# A lower bound for every wave function made of electron pairs in fixed orbitals: some out-of-plane π electrons of Ni(CO)₄

Ni(CO)₄, square planar at the metal. Bond lengths in Å: C2–O3, C4–O5, C6–O7, C8–O9 1.15. We keep 10 electrons in 8 localized RHF/6-31G orbitals, and freeze the other 74. Filled in the mean field: 1 = π(C6–O7), 2 = π(C2–O3), 3 = π(C4–O5), 4 = π(C8–O9), 5 = p(C2) + p(C4) + p(C6) + p(C8). Empty: 6 = p(C6) − p(C8) + p(O9), 7 = p(C2) − p(O3) − p(C6), 8 = p(C4) − p(O5) − p(C6). Only h_pp and the Coulomb and exchange integrals are kept, as no others matter below.

H = Σ h_pq E_pq + ½ Σ (pq|rs) (E_pq E_rs − δ_qr E_ps), where E_pq = a†_p↑ a_q↑ + a†_p↓ a_q↓. It is defined by these rounded integrals, in units of 10 millihartree, with h_pq = h_qp and (pq|rs) = (qp|rs) = (rs|pq). Any others are zero.
h11 = −243, h22 = −243, h33 = −243, h44 = −243, h55 = −217, h66 = −207, h77 = −206, h88 = −206
(11|11) = 64, (11|22) = 14, (11|33) = 14, (11|44) = 11, (11|55) = 20, (11|66) = 22, (11|77) = 24, (11|88) = 24, (22|22) = 64, (22|33) = 11, (22|44) = 14, (22|55) = 20, (22|66) = 17, (22|77) = 40, (22|88) = 14, (33|33) = 64, (33|44) = 14, (33|55) = 20, (33|66) = 17, (33|77) = 14, (33|88) = 40, (44|44) = 64, (44|55) = 20, (44|66) = 39, (44|77) = 16, (44|88) = 16, (55|55) = 26, (55|66) = 25, (55|77) = 25, (55|88) = 25, (66|66) = 38, (66|77) = 22, (66|88) = 22, (77|77) = 40, (77|88) = 20, (88|88) = 40
(15|15) = 2, (16|16) = 4, (17|17) = 4, (18|18) = 4, (25|25) = 2, (26|26) = 1, (27|27) = 10, (28|28) = 1, (35|35) = 2, (36|36) = 1, (37|37) = 1, (38|38) = 10, (45|45) = 2, (46|46) = 10, (47|47) = 1, (48|48) = 1, (56|56) = 5, (57|57) = 5, (58|58) = 5, (67|67) = 4, (68|68) = 4, (78|78) = 4

Proved bounds are rounded outwards, the gaps between them come from the printed numbers, and a number after “at most” is rounded up. Means, estimates and other approximate numbers below are rounded one at a time, so a list of them can miss its exact total in the last digit, and one that shows as zero may just be small.

Let E be the lowest energy of 10 electrons among states in which each of these orbitals is either empty or doubly occupied (seniority zero). They include perfect pairing, the antisymmetrized geminal power and pair coupled cluster in these orbitals, so a lower bound on E limits the expectation value of H in any of those wave functions.

## Pairs as hard-core bosons

Let b_p = a_p↓ a_p↑ and N_p = b_p†b_p, which is 0 or 1. The b of different orbitals commute, and b_p b_p† = 1 − N_p. On these states
H = Σ_p (2 h_pp + (pp|pp)) N_p + Σ_{p<q} (4 (pp|qq) − 2 K_pq) N_p N_q + Σ_{p<q} K_pq (b_p†b_q + b_q†b_p),
with K_pq = (pq|pq). Count departures from the mean-field state Φ by x_i = 1 − N_i for its filled orbitals and x_a = N_a for its empty ones. Then the first two sums are
D = −1480 + 190 x1 + 190 x2 + 190 x3 + 190 x4 + 104 x5 + 62 x6 + 62 x7 + 62 x8 + 56 x1x2 + 56 x1x3 + 44 x1x4 + 76 x1x5 − 80 x1x6 − 88 x1x7 − 88 x1x8 + 44 x2x3 + 56 x2x4 + 76 x2x5 − 66 x2x6 − 140 x2x7 − 54 x2x8 + 56 x3x4 + 76 x3x5 − 66 x3x6 − 54 x3x7 − 140 x3x8 + 76 x4x5 − 136 x4x6 − 62 x4x7 − 62 x4x8 − 90 x5x6 − 90 x5x7 − 90 x5x8 + 80 x6x7 + 80 x6x8 + 72 x7x8

## A trial state

Moving a pair from i to a raises D by some Δ. If that were the only excitation, it would have the amplitude −t, with t = K/(Δ/2 + √(Δ²/4 + K²)), and would lower the energy by K t. These are the main ones. Of the 15 excitations with a nonzero K, we keep only the ten with the largest t.

| i → a | K | Δ | t | K t |
| --- | --- | --- | --- | --- |
| 1 → 6 | 4 | 172 | 0.023 | 0.09 |
| 1 → 7 | 4 | 164 | 0.024 | 0.10 |
| 1 → 8 | 4 | 164 | 0.024 | 0.10 |
| 2 → 6 | 1 | 186 | 0.005 | 0.01 |
| 2 → 7 | 10 | 112 | 0.089 | 0.89 |
| 3 → 8 | 10 | 112 | 0.089 | 0.89 |
| 4 → 6 | 10 | 116 | 0.086 | 0.86 |
| 5 → 6 | 5 | 76 | 0.066 | 0.33 |
| 5 → 7 | 5 | 76 | 0.066 | 0.33 |
| 5 → 8 | 5 | 76 | 0.066 | 0.33 |

Tuning the amplitudes numerically for the lowest energy gives
ψ = exp(−0.02 b6†b1 − 0.02 b7†b1 − 0.02 b8†b1 − 0.09 b7†b2 − 0.09 b8†b3 − 0.08 b6†b4 − 0.06 b6†b5 − 0.06 b7†b5 − 0.06 b8†b5) Φ.
Summing exactly over its 38 configurations gives ⟨x⟩ ≈ (0.001, 0.008, 0.008, 0.006, 0.011, 0.010, 0.012, 0.012). D has the mean −1476.46 and the hops −7.22, both rounded up, so E ≤ −1483.68.

## A nearly linear bound on D

The squares will need a positive multiple of each x, so first get rid of most of D's products. They are large, but they are nearly those of the square of the total charge. With y_i = −x_i and y_a = x_a, the sum Σ y is zero, so we may subtract (Σ λ_p y_p)(Σ y). That takes λ_p + λ_q from the coefficient of each y_p y_q, and λ_p from that of x_p, as x² = x. If every y_p y_q had the same coefficient, taking each λ to be half of it would remove them all. In general we tune the λ numerically for the best final bound, together with the bounds on the products that remain. That tuning allows the square of any combination of the b, or of the b†, and not only the simpler squares in the next section. Tuning the λ, with general squares and nothing rounded, reaches a lower bound of about −1483.88 (computed, not proved). With
λ = (34, 22, 22, 26, 54, 44, 36, 36),
D = −1480 + 156 x1 + 168 x2 + 168 x3 + 164 x4 + 50 x5 + 18 x6 + 26 x7 + 26 x8 − 16 x1x4 − 12 x1x5 − 2 x1x6 − 18 x1x7 − 18 x1x8 + 8 x2x4 − 82 x2x7 + 4 x2x8 + 8 x3x4 + 4 x3x7 − 82 x3x8 − 4 x4x5 − 66 x4x6 + 8 x5x6
Keep each positive product k_ia x_i x_a whose filled and empty orbitals are joined by a hop, and drop the other positive products. Bound each negative one by its own x, using x_p (1 − x_q) ≥ 0:
−16 x1x4 ≥ −16 x1, −12 x1x5 ≥ −12 x1, −2 x1x6 ≥ −2 x1, −18 x1x7 ≥ −18 x1, −18 x1x8 ≥ −18 x1, −82 x2x7 ≥ −82 x2, −82 x3x8 ≥ −82 x3, −4 x4x5 ≥ −4 x4, −66 x4x6 ≥ −66 x4
That leaves
D ≥ −1480 + 90 x1 + 86 x2 + 86 x3 + 94 x4 + 50 x5 + 18 x6 + 26 x7 + 26 x8 + 4 x2x8 + 4 x3x7 + 8 x5x6

## Squares that vanish to first order

To first order in its amplitudes, a state like ψ is annihilated by B_i = b_i† + Σ_a t_ia b_a† and by B_a = b_a + Σ_i t_ia b_i. Subtract Σ z_p B_p†B_p from H. Subtract the square of b_i†b_a + t_ia too, with the weight k_ia, which uses up a kept product and costs k_ia t_ia². That removes the hop between i and a exactly if t_ia = K_ia/(z_i + z_a + k_ia). The squares of the B also contain z_p x_p + r_p (1 − x_p), where r_p = Σ_q z_q t_pq², which we round up, and the r are what lowers the bound. A hop c between two filled or two empty orbitals becomes a square when |c| (x_p + x_q) is added, so that is taken from the x too. The z should be as large as all this allows. Subtracting μ Σ y trades the filled orbitals' coefficients against the empty ones'. The numerically tuned value μ = −16 leaves room for
z = (71.9, 68.3, 68.3, 76.2, 27.7, 27.8, 35.6, 35.6)
B1 = b1† + (4/99.7) b6† + (4/107.5) b7† + (4/107.5) b8†
B2 = b2† + (1/96.1) b6† + (10/103.9) b7† + (1/107.9) b8†
B3 = b3† + (1/96.1) b6† + (1/107.9) b7† + (10/103.9) b8†
B4 = b4† + (10/104) b6† + (1/111.8) b7† + (1/111.8) b8†
B5 = b5† + (5/63.5) b6† + (5/63.3) b7† + (5/63.3) b8†
B6 = b6 + (4/99.7) b1 + (1/96.1) b2 + (1/96.1) b3 + (10/104) b4 + (5/63.5) b5
B7 = b7 + (4/107.5) b1 + (10/103.9) b2 + (1/107.9) b3 + (1/111.8) b4 + (5/63.3) b5
B8 = b8 + (4/107.5) b1 + (1/107.9) b2 + (10/103.9) b3 + (1/111.8) b4 + (5/63.3) b5

The squares' cross terms also change the hops between two filled or two empty orbitals, to c = K_pq − Σ_s z_s t_ps t_qs. The table below adds up their unrounded sizes for each orbital, and rounds up. The c are about
−0.15 for 1–2, −0.15 for 1–3, −0.13 for 1–4, 1.70 for 1–5, −0.07 for 2–3, −0.06 for 2–4, 1.68 for 2–5, −0.06 for 3–4, 1.68 for 3–5, 1.74 for 4–5, 3.58 for 6–7, 3.58 for 6–8, 3.60 for 7–8

| orbital | coefficient of x, with μ | z | r | sizes of its leftover hops | what is left |
| --- | --- | --- | --- | --- | --- |
| 1 | 74 | 71.9 | 0.144 | 2.14 | 0.104 |
| 2 | 70 | 68.3 | 0.336 | 1.96 | 0.076 |
| 3 | 70 | 68.3 | 0.336 | 1.96 | 0.076 |
| 4 | 78 | 76.2 | 0.263 | 2 | 0.063 |
| 5 | 34 | 27.7 | 0.617 | 6.81 | 0.107 |
| 6 | 34 | 27.8 | 1.007 | 7.16 | 0.047 |
| 7 | 42 | 35.6 | 0.918 | 7.18 | 0.138 |
| 8 | 42 | 35.6 | 0.918 | 7.18 | 0.138 |

No leftover is negative. The terms k t² add up to at most 0.051. Hence E ≥ −1480 − 0.144 − 0.336 − 0.336 − 0.263 − 0.617 − 1.007 − 0.918 − 0.918 − 0.051 = −1484.59.

The lower bound is at most 0.91 below the upper bound. Evaluating each nonnegative part in ψ shows where that slack lies.

| part | slack |
| --- | --- |
| the squares for the filled orbitals | 0.17 |
| the squares for the empty orbitals | 0.11 |
| the squares for the leftover hops | 0.51 |
| the squares of the b_i†b_a + t | 0.01 |
| the products that were dropped or bounded | 0.09 |
| the leftover terms in x, and rounding | 0.01 |
| rounding of the total and of the rows above | 0.01 |

## Putting the other hops to work

A hop K between two filled or two empty orbitals was paid for by the plain square of b_p + b_q or its adjoint, which doesn't vanish on ψ. Use the square of B_p + B_q instead. It pays for part of the main hops as well, and should win back up to about K Σ_s (t_ps + t_qs)².

| hop | K | estimated gain |
| --- | --- | --- |
| 1–5 | 2 | 0.08 |
| 2–5 | 2 | 0.09 |
| 3–5 | 2 | 0.09 |
| 4–5 | 2 | 0.09 |
| 6–7 | 4 | 0.21 |
| 6–8 | 4 | 0.21 |
| 7–8 | 4 | 0.21 |

Do this for 1–5, 2–5, 3–5, 4–5, 6–7, 6–8 and 7–8. So subtract Σ Z_pq B_p†B_q, where the matrix Z has z on its diagonal and these K off it, and is positive definite. The amplitudes must now solve Σ_j Z_ij t_ja + Σ_b t_ib Z_ba + k_ia t_ia = K_ia, and r_p = Σ t_pq Z_qs t_sp. With μ = −16, take
z = (73.4, 69.7, 69.7, 77.7, 33.3, 34.2, 42.1, 42.1)
B1 = b1† + 0.0338 b6† + 0.0314 b7† + 0.0314 b8†
B2 = b2† + 0.005 b6† + 0.0881 b7† + 0.0044 b8†
B3 = b3† + 0.005 b6† + 0.0044 b7† + 0.0881 b8†
B4 = b4† + 0.088 b6† + 0.0043 b7† + 0.0043 b8†
B5 = b5† + 0.0567 b6† + 0.0569 b7† + 0.0569 b8†
B6 = b6 + 0.0338 b1 + 0.005 b2 + 0.005 b3 + 0.088 b4 + 0.0567 b5
B7 = b7 + 0.0314 b1 + 0.0881 b2 + 0.0044 b3 + 0.0043 b4 + 0.0569 b5
B8 = b8 + 0.0314 b1 + 0.0044 b2 + 0.0881 b3 + 0.0043 b4 + 0.0569 b5

The squares' cross terms also change the hops between two filled or two empty orbitals, to c = K_pq − Z_pq − Σ t_ps Z_su t_uq. The table below adds up their unrounded sizes for each orbital, and rounds up. The c are about
−0.15 for 1–2, −0.15 for 1–3, −0.14 for 1–4, −0.26 for 1–5, −0.07 for 2–3, −0.07 for 2–4, −0.28 for 2–5, −0.07 for 3–4, −0.28 for 3–5, −0.24 for 4–5, −0.28 for 6–7, −0.28 for 6–8, −0.26 for 7–8

| orbital | coefficient of x, with μ | z | r | sizes of its leftover hops | what is left |
| --- | --- | --- | --- | --- | --- |
| 1 | 74 | 73.4 | 0.147 | 0.71 | 0.037 |
| 2 | 70 | 69.7 | 0.336 | 0.57 | 0.066 |
| 3 | 70 | 69.7 | 0.336 | 0.57 | 0.066 |
| 4 | 78 | 77.7 | 0.273 | 0.51 | 0.063 |
| 5 | 34 | 33.3 | 0.461 | 1.05 | 0.111 |
| 6 | 34 | 34.2 | 0.826 | 0.56 | 0.066 |
| 7 | 42 | 42.1 | 0.754 | 0.55 | 0.104 |
| 8 | 42 | 42.1 | 0.754 | 0.55 | 0.104 |

No leftover is negative. Rounding the amplitudes leaves hops between filled and empty orbitals whose sizes add up to at most 0.032. The terms k t² add up to at most 0.026. Hence E ≥ −1480 − 0.147 − 0.336 − 0.336 − 0.273 − 0.461 − 0.826 − 0.754 − 0.754 − 0.032 − 0.026 = −1483.945.

The lower bound is at most 0.27 below the upper bound. Evaluating each nonnegative part in ψ shows where that slack lies.

| part | slack |
| --- | --- |
| the squares for the filled orbitals | 0.05 |
| the squares for the empty orbitals | 0.05 |
| the squares for the leftover hops | 0.02 |
| the squares of the b_i†b_a + t | 0.00 |
| the products that were dropped or bounded | 0.09 |
| the leftover terms in x, and rounding | 0.04 |
| rounding of the total and of the rows above | 0.02 |

## Testing a natural-orbital functional

Piris's functional PNOF7 prescribes the means of x_p x_q and b_p†b_q directly, without a wave function. Pair the orbitals as 2–7, 3–8 and 4–6, and let φ_p = √(⟨x_p⟩(1 − ⟨x_p⟩)). The two orbitals of a pair are excited together, with ⟨b_i†b_a⟩ = −φ_i. Orbitals of different pairs are excited independently, and yet have ⟨b_p†b_q⟩ = −φ_p φ_q. With ⟨x⟩ = 0.01, 0.01 and 0.009 for the pairs, which is near its minimum, and 0 for any other orbital, its energy is about −1482.93. That is above the proved bound, so this test doesn't rule these means out.

## Result

So, rounding outwards, −1483.95 ≤ E ≤ −1483.68 is proved for this Hamiltonian. The window is 0.27 wide (about 2.7 millihartree), against the 3.68 by which the upper bound lies below the mean-field determinant. Diagonalizing in floating point gives E ≈ −1483.71, which isn't part of the proof.

# The same method for some out-of-plane π electrons of Ni(CO)₄ with its C8–O9 bond stretched to 1.50 Å

Ni(CO)₄, square planar at the metal, with its C8–O9 bond stretched from 1.15 to 1.50 Å. Bond lengths in Å: C2–O3, C4–O5, C6–O7 1.15. We keep 10 electrons in 8 localized RHF/6-31G orbitals, and freeze the other 74. Filled in the mean field: 1 = π(C6–O7), 2 = π(C2–O3), 3 = π(C4–O5), 4 = p(O9), 5 = p(C2) + p(C4) + p(C6) + p(C8). Empty: 6 = p(C6) − p(O7) − p(C8), 7 = p(C2) − p(O3) − p(C8), 8 = p(C4) − p(O5) − p(C8). Only h_pp and the Coulomb and exchange integrals are kept, as no others matter below.

H = Σ h_pq E_pq + ½ Σ (pq|rs) (E_pq E_rs − δ_qr E_ps), where E_pq = a†_p↑ a_q↑ + a†_p↓ a_q↓. It is defined by these rounded integrals, in units of 10 millihartree, with h_pq = h_qp and (pq|rs) = (qp|rs) = (rs|pq). Any others are zero.
h11 = −242, h22 = −243, h33 = −243, h44 = −228, h55 = −214, h66 = −204, h77 = −205, h88 = −205
(11|11) = 64, (11|22) = 14, (11|33) = 14, (11|44) = 10, (11|55) = 18, (11|66) = 44, (11|77) = 16, (11|88) = 16, (22|22) = 64, (22|33) = 10, (22|44) = 13, (22|55) = 19, (22|66) = 16, (22|77) = 44, (22|88) = 13, (33|33) = 64, (33|44) = 13, (33|55) = 19, (33|66) = 16, (33|77) = 13, (33|88) = 44, (44|44) = 69, (44|55) = 20, (44|66) = 16, (44|77) = 19, (44|88) = 19, (55|55) = 28, (55|66) = 24, (55|77) = 25, (55|88) = 25, (66|66) = 44, (66|77) = 20, (66|88) = 20, (77|77) = 45, (77|88) = 17, (88|88) = 45
(15|15) = 1, (16|16) = 12, (25|25) = 1, (27|27) = 12, (35|35) = 1, (38|38) = 12, (45|45) = 1, (46|46) = 2, (47|47) = 2, (48|48) = 2, (56|56) = 5, (57|57) = 5, (58|58) = 5, (67|67) = 2, (68|68) = 2, (78|78) = 2

Let E be the lowest energy of 10 electrons among states in which each of these orbitals is either empty or doubly occupied (seniority zero).

## Pairs as hard-core bosons

On these states
H = Σ_p (2 h_pp + (pp|pp)) N_p + Σ_{p<q} (4 (pp|qq) − 2 K_pq) N_p N_q + Σ_{p<q} K_pq (b_p†b_q + b_q†b_p),
with K_pq = (pq|pq). Count departures from the mean-field state Φ by x_i = 1 − N_i for its filled orbitals and x_a = N_a for its empty ones. Then the first two sums are
D = −1459 + 198 x1 + 200 x2 + 200 x3 + 165 x4 + 104 x5 + 62 x6 + 65 x7 + 65 x8 + 56 x1x2 + 56 x1x3 + 40 x1x4 + 70 x1x5 − 152 x1x6 − 64 x1x7 − 64 x1x8 + 40 x2x3 + 52 x2x4 + 74 x2x5 − 64 x2x6 − 152 x2x7 − 52 x2x8 + 52 x3x4 + 74 x3x5 − 64 x3x6 − 52 x3x7 − 152 x3x8 + 78 x4x5 − 60 x4x6 − 72 x4x7 − 72 x4x8 − 86 x5x6 − 90 x5x7 − 90 x5x8 + 76 x6x7 + 76 x6x8 + 64 x7x8

## A trial state

| i → a | K | Δ | t | K t |
| --- | --- | --- | --- | --- |
| 1 → 6 | 12 | 108 | 0.110 | 1.32 |
| 2 → 7 | 12 | 113 | 0.105 | 1.26 |
| 3 → 8 | 12 | 113 | 0.105 | 1.26 |
| 4 → 6 | 2 | 167 | 0.012 | 0.02 |
| 4 → 7 | 2 | 158 | 0.013 | 0.03 |
| 4 → 8 | 2 | 158 | 0.013 | 0.03 |
| 5 → 6 | 5 | 80 | 0.062 | 0.31 |
| 5 → 7 | 5 | 79 | 0.063 | 0.32 |
| 5 → 8 | 5 | 79 | 0.063 | 0.32 |

Tuning the amplitudes numerically for the lowest energy gives
ψ = exp(−0.11 b6†b1 − 0.1 b7†b2 − 0.1 b8†b3 − 0.01 b6†b4 − 0.01 b7†b4 − 0.01 b8†b4 − 0.06 b6†b5 − 0.06 b7†b5 − 0.06 b8†b5) Φ.
Summing exactly over its 38 configurations gives ⟨x⟩ ≈ (0.012, 0.010, 0.010, 0.000, 0.011, 0.016, 0.013, 0.013). D has the mean −1454.59 and the hops −9.13, both rounded up, so E ≤ −1463.72.

## A nearly linear bound on D

With y_i = −x_i and y_a = x_a, the sum Σ y is zero, so we may subtract (Σ λ_p y_p)(Σ y). Tuning the λ, with general squares and nothing rounded, reaches a lower bound of about −1464.05 (computed, not proved). With
λ = (32, 20, 20, 24, 54, 44, 32, 32),
D = −1459 + 166 x1 + 180 x2 + 180 x3 + 141 x4 + 50 x5 + 18 x6 + 33 x7 + 33 x8 + 4 x1x2 + 4 x1x3 − 16 x1x4 − 16 x1x5 − 76 x1x6 + 8 x2x4 − 100 x2x7 + 8 x3x4 − 100 x3x8 + 8 x4x6 − 16 x4x7 − 16 x4x8 + 12 x5x6 − 4 x5x7 − 4 x5x8
Keep each positive product k_ia x_i x_a whose filled and empty orbitals are joined by a hop, and drop the other positive products. Bound each negative one by its own x, using x_p (1 − x_q) ≥ 0:
−16 x1x4 ≥ −16 x4, −16 x1x5 ≥ −9 x1 − 7 x5, −76 x1x6 ≥ −76 x1, −100 x2x7 ≥ −100 x2, −100 x3x8 ≥ −100 x3, −16 x4x7 ≥ −16 x4, −16 x4x8 ≥ −16 x4, −4 x5x7 ≥ −4 x5, −4 x5x8 ≥ −4 x5
That leaves
D ≥ −1459 + 81 x1 + 80 x2 + 80 x3 + 93 x4 + 35 x5 + 18 x6 + 33 x7 + 33 x8 + 8 x4x6 + 12 x5x6

## Squares that vanish to first order

Subtract Σ z_p B_p†B_p from H. Subtract the square of b_i†b_a + t_ia too, with the weight k_ia, which uses up a kept product and costs k_ia t_ia². That removes the hop between i and a exactly if t_ia = K_ia/(z_i + z_a + k_ia). The numerically tuned value μ = −9 leaves room for
z = (71.5, 70.6, 70.6, 82.9, 23.6, 24.6, 39.3, 39.3)
B1 = b1† + (12/96.1) b6†
B2 = b2† + (12/109.9) b7†
B3 = b3† + (12/109.9) b8†
B4 = b4† + (2/115.5) b6† + (2/122.2) b7† + (2/122.2) b8†
B5 = b5† + (5/60.2) b6† + (5/62.9) b7† + (5/62.9) b8†
B6 = b6 + (12/96.1) b1 + (2/115.5) b4 + (5/60.2) b5
B7 = b7 + (12/109.9) b2 + (2/122.2) b4 + (5/62.9) b5
B8 = b8 + (12/109.9) b3 + (2/122.2) b4 + (5/62.9) b5

The squares' cross terms also change the hops between two filled or two empty orbitals, to c = K_pq − Σ_s z_s t_ps t_qs. The table below adds up their unrounded sizes for each orbital, and rounds up. The c are about
0.00 for 1–2, 0.00 for 1–3, −0.05 for 1–4, 0.74 for 1–5, 0.00 for 2–3, −0.07 for 2–4, 0.66 for 2–5, −0.07 for 3–4, 0.66 for 3–5, 0.86 for 4–5, 1.82 for 6–7, 1.82 for 6–8, 1.83 for 7–8

| orbital | coefficient of x, with μ | z | r | sizes of its leftover hops | what is left |
| --- | --- | --- | --- | --- | --- |
| 1 | 72 | 71.5 | 0.384 | 0.8 | 0.084 |
| 2 | 71 | 70.6 | 0.469 | 0.73 | 0.139 |
| 3 | 71 | 70.6 | 0.469 | 0.73 | 0.139 |
| 4 | 84 | 82.9 | 0.029 | 1.06 | 0.069 |
| 5 | 26 | 23.6 | 0.667 | 2.93 | 0.137 |
| 6 | 27 | 24.6 | 1.303 | 3.65 | 0.053 |
| 7 | 42 | 39.3 | 1.014 | 3.65 | 0.064 |
| 8 | 42 | 39.3 | 1.014 | 3.65 | 0.064 |

No leftover is negative. The terms k t² add up to at most 0.086. Hence E ≥ −1459 − 0.384 − 0.469 − 0.469 − 0.029 − 0.667 − 1.303 − 1.014 − 1.014 − 0.086 = −1464.435.

The lower bound is at most 0.72 below the upper bound.

| part | slack |
| --- | --- |
| the squares for the filled orbitals | 0.07 |
| the squares for the empty orbitals | 0.08 |
| the squares for the leftover hops | 0.28 |
| the squares of the b_i†b_a + t | 0.01 |
| the products that were dropped or bounded | 0.25 |
| the leftover terms in x, and rounding | 0.01 |
| rounding of the total and of the rows above | 0.02 |

## Putting the other hops to work

A hop K between two filled or two empty orbitals was paid for by the plain square of b_p + b_q or its adjoint, which doesn't vanish on ψ. Use the square of B_p + B_q instead.

| hop | K | estimated gain |
| --- | --- | --- |
| 1–5 | 1 | 0.06 |
| 2–5 | 1 | 0.05 |
| 3–5 | 1 | 0.05 |
| 4–5 | 1 | 0.03 |
| 6–7 | 2 | 0.11 |
| 6–8 | 2 | 0.11 |
| 7–8 | 2 | 0.10 |

Do this for 1–5, 2–5, 3–5, 4–5, 6–7, 6–8 and 7–8. So subtract Σ Z_pq B_p†B_q, where the matrix Z has z on its diagonal and these K off it, and is positive definite. The amplitudes must now solve Σ_j Z_ij t_ja + Σ_b t_ib Z_ba + k_ia t_ia = K_ia, and r_p = Σ t_pq Z_qs t_sp. With μ = −8, take
z = (73, 72, 72, 84.6, 26.5, 26.9, 41.6, 41.6)
B1 = b1† + 0.1195 b6† − 0.0026 b7† − 0.0026 b8†
B2 = b2† − 0.0028 b6† + 0.1051 b7† − 0.0024 b8†
B3 = b3† − 0.0028 b6† − 0.0024 b7† + 0.1051 b8†
B4 = b4† + 0.0157 b6† + 0.0148 b7† + 0.0148 b8†
B5 = b5† + 0.0703 b6† + 0.0677 b7† + 0.0677 b8†
B6 = b6 + 0.1195 b1 − 0.0028 b2 − 0.0028 b3 + 0.0157 b4 + 0.0703 b5
B7 = b7 − 0.0026 b1 + 0.1051 b2 − 0.0024 b3 + 0.0148 b4 + 0.0677 b5
B8 = b8 − 0.0026 b1 − 0.0024 b2 + 0.1051 b3 + 0.0148 b4 + 0.0677 b5

The squares' cross terms also change the hops between two filled or two empty orbitals, to c = K_pq − Z_pq − Σ t_ps Z_su t_uq. The table below adds up their unrounded sizes for each orbital, and rounds up. The c are about
0.00 for 1–2, 0.00 for 1–3, −0.05 for 1–4, −0.24 for 1–5, 0.00 for 2–3, −0.07 for 2–4, −0.31 for 2–5, −0.07 for 3–4, −0.31 for 3–5, −0.13 for 4–5, −0.12 for 6–7, −0.12 for 6–8, −0.12 for 7–8

| orbital | coefficient of x, with μ | z | r | sizes of its leftover hops | what is left |
| --- | --- | --- | --- | --- | --- |
| 1 | 73 | 73 | 0.383 | 0.31 | 0.073 |
| 2 | 72 | 72 | 0.458 | 0.39 | 0.068 |
| 3 | 72 | 72 | 0.458 | 0.39 | 0.068 |
| 4 | 85 | 84.6 | 0.028 | 0.32 | 0.108 |
| 5 | 27 | 26.5 | 0.571 | 1 | 0.071 |
| 6 | 26 | 26.9 | 1.214 | 0.24 | 0.074 |
| 7 | 41 | 41.6 | 0.952 | 0.24 | 0.112 |
| 8 | 41 | 41.6 | 0.952 | 0.24 | 0.112 |

No leftover is negative. Rounding the amplitudes leaves hops between filled and empty orbitals whose sizes add up to at most 0.037. The terms k t² add up to at most 0.062. Hence E ≥ −1459 − 0.383 − 0.458 − 0.458 − 0.028 − 0.571 − 1.214 − 0.952 − 0.952 − 0.037 − 0.062 = −1464.115.

The lower bound is at most 0.40 below the upper bound.

| part | slack |
| --- | --- |
| the squares for the filled orbitals | 0.03 |
| the squares for the empty orbitals | 0.04 |
| the squares for the leftover hops | 0.02 |
| the squares of the b_i†b_a + t | 0.00 |
| the products that were dropped or bounded | 0.25 |
| the leftover terms in x, and rounding | 0.05 |
| rounding of the total and of the rows above | 0.01 |

## Testing a natural-orbital functional

Piris's functional PNOF7 prescribes the means of x_p x_q and b_p†b_q directly, without a wave function. Pair the orbitals as 1–6, 2–7 and 3–8, and let φ_p = √(⟨x_p⟩(1 − ⟨x_p⟩)). With ⟨x⟩ = 0.013, 0.012 and 0.012 for the pairs, which is near its minimum, and 0 for any other orbital, its energy is about −1462.97. That is above the proved bound, so this test doesn't rule these means out.

## Result

So, rounding outwards, −1464.12 ≤ E ≤ −1463.72 is proved for this Hamiltonian. The window is 0.40 wide (about 4.0 millihartree), against the 4.72 by which the upper bound lies below the mean-field determinant. Diagonalizing in floating point gives E ≈ −1463.74, which isn't part of the proof.

# The same method for some out-of-plane π electrons of Ni(CO)₄ with its C8–O9 bond stretched to 1.75 Å

Ni(CO)₄, square planar at the metal, with its C8–O9 bond stretched from 1.15 to 1.75 Å. Bond lengths in Å: C2–O3, C4–O5, C6–O7 1.15. We keep 10 electrons in 8 localized RHF/6-31G orbitals, and freeze the other 74. Filled in the mean field: 1 = π(C6–O7), 2 = π(C2–O3), 3 = π(C4–O5), 4 = p(O9), 5 = p(C2) + p(C4) + p(C6) + p(C8). Empty: 6 = π*(C6–O7), 7 = p(C2) − p(O3) − p(C8), 8 = p(C4) − p(O5) − p(C8). Only h_pp and the Coulomb and exchange integrals are kept, as no others matter below.

H = Σ h_pq E_pq + ½ Σ (pq|rs) (E_pq E_rs − δ_qr E_ps), where E_pq = a†_p↑ a_q↑ + a†_p↓ a_q↓. It is defined by these rounded integrals, in units of 10 millihartree, with h_pq = h_qp and (pq|rs) = (qp|rs) = (rs|pq). Any others are zero.
h11 = −241, h22 = −242, h33 = −242, h44 = −221, h55 = −209, h66 = −202, h77 = −203, h88 = −203
(11|11) = 64, (11|22) = 14, (11|33) = 14, (11|44) = 9, (11|55) = 17, (11|66) = 45, (11|77) = 15, (11|88) = 15, (22|22) = 64, (22|33) = 10, (22|44) = 12, (22|55) = 19, (22|66) = 16, (22|77) = 46, (22|88) = 13, (33|33) = 64, (33|44) = 12, (33|55) = 19, (33|66) = 16, (33|77) = 13, (33|88) = 46, (44|44) = 74, (44|55) = 19, (44|66) = 13, (44|77) = 16, (44|88) = 16, (55|55) = 29, (55|66) = 23, (55|77) = 25, (55|88) = 25, (66|66) = 46, (66|77) = 19, (66|88) = 19, (77|77) = 46, (77|88) = 17, (88|88) = 46
(15|15) = 1, (16|16) = 12, (25|25) = 1, (27|27) = 12, (35|35) = 1, (38|38) = 12, (46|46) = 1, (47|47) = 1, (48|48) = 1, (56|56) = 5, (57|57) = 5, (58|58) = 5, (67|67) = 1, (68|68) = 1, (78|78) = 1

Let E be the lowest energy of 10 electrons among states in which each of these orbitals is either empty or doubly occupied (seniority zero).

## Pairs as hard-core bosons

On these states
H = Σ_p (2 h_pp + (pp|pp)) N_p + Σ_{p<q} (4 (pp|qq) − 2 K_pq) N_p N_q + Σ_{p<q} K_pq (b_p†b_q + b_q†b_p),
with K_pq = (pq|pq). Count departures from the mean-field state Φ by x_i = 1 − N_i for its filled orbitals and x_a = N_a for its empty ones. Then the first two sums are
D = −1441 + 204 x1 + 202 x2 + 202 x3 + 160 x4 + 99 x5 + 58 x6 + 64 x7 + 64 x8 + 56 x1x2 + 56 x1x3 + 36 x1x4 + 66 x1x5 − 156 x1x6 − 60 x1x7 − 60 x1x8 + 40 x2x3 + 48 x2x4 + 74 x2x5 − 64 x2x6 − 160 x2x7 − 52 x2x8 + 48 x3x4 + 74 x3x5 − 64 x3x6 − 52 x3x7 − 160 x3x8 + 76 x4x5 − 50 x4x6 − 62 x4x7 − 62 x4x8 − 82 x5x6 − 90 x5x7 − 90 x5x8 + 74 x6x7 + 74 x6x8 + 66 x7x8

## A trial state

| i → a | K | Δ | t | K t |
| --- | --- | --- | --- | --- |
| 1 → 6 | 12 | 106 | 0.112 | 1.34 |
| 2 → 7 | 12 | 106 | 0.112 | 1.34 |
| 3 → 8 | 12 | 106 | 0.112 | 1.34 |
| 4 → 6 | 1 | 168 | 0.006 | 0.01 |
| 4 → 7 | 1 | 162 | 0.006 | 0.01 |
| 4 → 8 | 1 | 162 | 0.006 | 0.01 |
| 5 → 6 | 5 | 75 | 0.066 | 0.33 |
| 5 → 7 | 5 | 73 | 0.068 | 0.34 |
| 5 → 8 | 5 | 73 | 0.068 | 0.34 |

Tuning the amplitudes numerically for the lowest energy gives
ψ = exp(−0.11 b6†b1 − 0.11 b7†b2 − 0.11 b8†b3 − 0.01 b6†b4 − 0.01 b7†b4 − 0.01 b8†b4 − 0.06 b6†b5 − 0.06 b7†b5 − 0.06 b8†b5) Φ.
Summing exactly over its 38 configurations gives ⟨x⟩ ≈ (0.012, 0.012, 0.012, 0.000, 0.011, 0.016, 0.016, 0.016). D has the mean −1436.384 and the hops −9.556, both rounded up, so E ≤ −1445.94.

## A nearly linear bound on D

With y_i = −x_i and y_a = x_a, the sum Σ y is zero, so we may subtract (Σ λ_p y_p)(Σ y). Tuning the λ, with general squares and nothing rounded, reaches a lower bound of about −1446.32 (computed, not proved). With
λ = (27, 20, 20, 22, 54, 41, 33, 33),
D = −1441 + 177 x1 + 182 x2 + 182 x3 + 138 x4 + 45 x5 + 17 x6 + 31 x7 + 31 x8 + 9 x1x2 + 9 x1x3 − 13 x1x4 − 15 x1x5 − 88 x1x6 + 6 x2x4 − 3 x2x6 − 107 x2x7 + x2x8 + 6 x3x4 − 3 x3x6 + x3x7 − 107 x3x8 + 13 x4x6 − 7 x4x7 − 7 x4x8 + 13 x5x6 − 3 x5x7 − 3 x5x8
Keep each positive product k_ia x_i x_a whose filled and empty orbitals are joined by a hop, and drop the other positive products. Bound each negative one by its own x, using x_p (1 − x_q) ≥ 0:
−13 x1x4 ≥ −13 x4, −15 x1x5 ≥ −12 x1 − 3 x5, −88 x1x6 ≥ −88 x1, −3 x2x6 ≥ −3 x2, −107 x2x7 ≥ −107 x2, −3 x3x6 ≥ −3 x3, −107 x3x8 ≥ −107 x3, −7 x4x7 ≥ −7 x4, −7 x4x8 ≥ −7 x4, −3 x5x7 ≥ −3 x5, −3 x5x8 ≥ −3 x5
That leaves
D ≥ −1441 + 77 x1 + 72 x2 + 72 x3 + 111 x4 + 36 x5 + 17 x6 + 31 x7 + 31 x8 + 13 x4x6 + 13 x5x6

## Squares that vanish to first order

Subtract Σ z_p B_p†B_p from H. Subtract the square of b_i†b_a + t_ia too, with the weight k_ia, which uses up a kept product and costs k_ia t_ia². That removes the hop between i and a exactly if t_ia = K_ia/(z_i + z_a + k_ia). The numerically tuned value μ = −9 leaves room for
z = (67.6, 62.8, 62.8, 101.8, 25.4, 25.5, 39.2, 39.2)
B1 = b1† + (12/93.1) b6†
B2 = b2† + (12/102) b7†
B3 = b3† + (12/102) b8†
B4 = b4† + (1/140.3) b6† + (1/141) b7† + (1/141) b8†
B5 = b5† + (5/63.9) b6† + (5/64.6) b7† + (5/64.6) b8†
B6 = b6 + (12/93.1) b1 + (1/140.3) b4 + (5/63.9) b5
B7 = b7 + (12/102) b2 + (1/141) b4 + (5/64.6) b5
B8 = b8 + (12/102) b3 + (1/141) b4 + (5/64.6) b5

The squares' cross terms also change the hops between two filled or two empty orbitals, to c = K_pq − Σ_s z_s t_ps t_qs. The table below adds up their unrounded sizes for each orbital, and rounds up. The c are about
0.00 for 1–2, 0.00 for 1–3, −0.02 for 1–4, 0.74 for 1–5, 0.00 for 2–3, −0.03 for 2–4, 0.64 for 2–5, −0.03 for 3–4, 0.64 for 3–5, −0.06 for 4–5, 0.84 for 6–7, 0.84 for 6–8, 0.84 for 7–8

| orbital | coefficient of x, with μ | z | r | sizes of its leftover hops | what is left |
| --- | --- | --- | --- | --- | --- |
| 1 | 68 | 67.6 | 0.424 | 0.77 | 0.054 |
| 2 | 63 | 62.8 | 0.543 | 0.68 | 0.063 |
| 3 | 63 | 62.8 | 0.543 | 0.68 | 0.063 |
| 4 | 102 | 101.8 | 0.006 | 0.15 | 0.056 |
| 5 | 27 | 25.4 | 0.626 | 2.09 | 0.136 |
| 6 | 26 | 25.5 | 1.284 | 1.69 | 0.094 |
| 7 | 40 | 39.2 | 1.027 | 1.69 | 0.137 |
| 8 | 40 | 39.2 | 1.027 | 1.69 | 0.137 |

No leftover is negative. The terms k t² add up to at most 0.081. Hence E ≥ −1441 − 0.424 − 0.543 − 0.543 − 0.006 − 0.626 − 1.284 − 1.027 − 1.027 − 0.081 = −1446.561.

The lower bound is at most 0.63 below the upper bound.

| part | slack |
| --- | --- |
| the squares for the filled orbitals | 0.06 |
| the squares for the empty orbitals | 0.07 |
| the squares for the leftover hops | 0.17 |
| the squares of the b_i†b_a + t | 0.01 |
| the products that were dropped or bounded | 0.29 |
| the leftover terms in x, and rounding | 0.01 |
| rounding of the total and of the rows above | 0.02 |

## Putting the other hops to work

A hop K between two filled or two empty orbitals was paid for by the plain square of b_p + b_q or its adjoint, which doesn't vanish on ψ. Use the square of B_p + B_q instead.

| hop | K | estimated gain |
| --- | --- | --- |
| 1–5 | 1 | 0.05 |
| 2–5 | 1 | 0.05 |
| 3–5 | 1 | 0.05 |
| 6–7 | 1 | 0.05 |
| 6–8 | 1 | 0.05 |
| 7–8 | 1 | 0.05 |

Do this for 1–5, 2–5, 3–5, 6–7, 6–8 and 7–8. So subtract Σ Z_pq B_p†B_q, where the matrix Z has z on its diagonal and these K off it, and is positive definite. The amplitudes must now solve Σ_j Z_ij t_ja + Σ_b t_ib Z_ba + k_ia t_ia = K_ia, and r_p = Σ t_pq Z_qs t_sp. With μ = −9, take
z = (68.1, 63.1, 63.1, 101.8, 26.5, 26.9, 40.6, 40.6)
B1 = b1† + 0.1256 b6† − 0.0018 b7† − 0.0018 b8†
B2 = b2† − 0.0021 b6† + 0.1151 b7† − 0.0018 b8†
B3 = b3† − 0.0021 b6† − 0.0018 b7† + 0.1151 b8†
B4 = b4† + 0.007 b6† + 0.0069 b7† + 0.0069 b8†
B5 = b5† + 0.0713 b6† + 0.0707 b7† + 0.0707 b8†
B6 = b6 + 0.1256 b1 − 0.0021 b2 − 0.0021 b3 + 0.007 b4 + 0.0713 b5
B7 = b7 − 0.0018 b1 + 0.1151 b2 − 0.0018 b3 + 0.0069 b4 + 0.0707 b5
B8 = b8 − 0.0018 b1 − 0.0018 b2 + 0.1151 b3 + 0.0069 b4 + 0.0707 b5

The squares' cross terms also change the hops between two filled or two empty orbitals, to c = K_pq − Z_pq − Σ t_ps Z_su t_uq. The table below adds up their unrounded sizes for each orbital, and rounds up. The c are about
0.00 for 1–2, 0.00 for 1–3, −0.02 for 1–4, −0.25 for 1–5, 0.00 for 2–3, −0.03 for 2–4, −0.34 for 2–5, −0.03 for 3–4, −0.34 for 3–5, −0.06 for 4–5, −0.12 for 6–7, −0.12 for 6–8, −0.13 for 7–8

| orbital | coefficient of x, with μ | z | r | sizes of its leftover hops | what is left |
| --- | --- | --- | --- | --- | --- |
| 1 | 68 | 68.1 | 0.424 | 0.28 | 0.044 |
| 2 | 63 | 63.1 | 0.538 | 0.38 | 0.058 |
| 3 | 63 | 63.1 | 0.538 | 0.38 | 0.058 |
| 4 | 102 | 101.8 | 0.006 | 0.15 | 0.056 |
| 5 | 27 | 26.5 | 0.573 | 0.98 | 0.093 |
| 6 | 26 | 26.9 | 1.232 | 0.25 | 0.082 |
| 7 | 40 | 40.6 | 0.99 | 0.26 | 0.13 |
| 8 | 40 | 40.6 | 0.99 | 0.26 | 0.13 |

No leftover is negative. Rounding the amplitudes leaves hops between filled and empty orbitals whose sizes add up to at most 0.044. The terms k t² add up to at most 0.067. Hence E ≥ −1441 − 0.424 − 0.538 − 0.538 − 0.006 − 0.573 − 1.232 − 0.99 − 0.99 − 0.044 − 0.067 = −1446.402.

The lower bound is at most 0.47 below the upper bound.

| part | slack |
| --- | --- |
| the squares for the filled orbitals | 0.04 |
| the squares for the empty orbitals | 0.05 |
| the squares for the leftover hops | 0.02 |
| the squares of the b_i†b_a + t | 0.00 |
| the products that were dropped or bounded | 0.29 |
| the leftover terms in x, and rounding | 0.06 |
| rounding of the total and of the rows above | 0.01 |

## Testing a natural-orbital functional

Piris's functional PNOF7 prescribes the means of x_p x_q and b_p†b_q directly, without a wave function. Pair the orbitals as 1–6, 2–7 and 3–8, and let φ_p = √(⟨x_p⟩(1 − ⟨x_p⟩)). With ⟨x⟩ = 0.013, 0.013 and 0.013 for the pairs, which is near its minimum, and 0 for any other orbital, its energy is about −1445.10. That is above the proved bound, so this test doesn't rule these means out.

## Result

So, rounding outwards, −1446.41 ≤ E ≤ −1445.94 is proved for this Hamiltonian. The window is 0.47 wide (about 4.7 millihartree), against the 4.94 by which the upper bound lies below the mean-field determinant. Diagonalizing in floating point gives E ≈ −1445.95, which isn't part of the proof.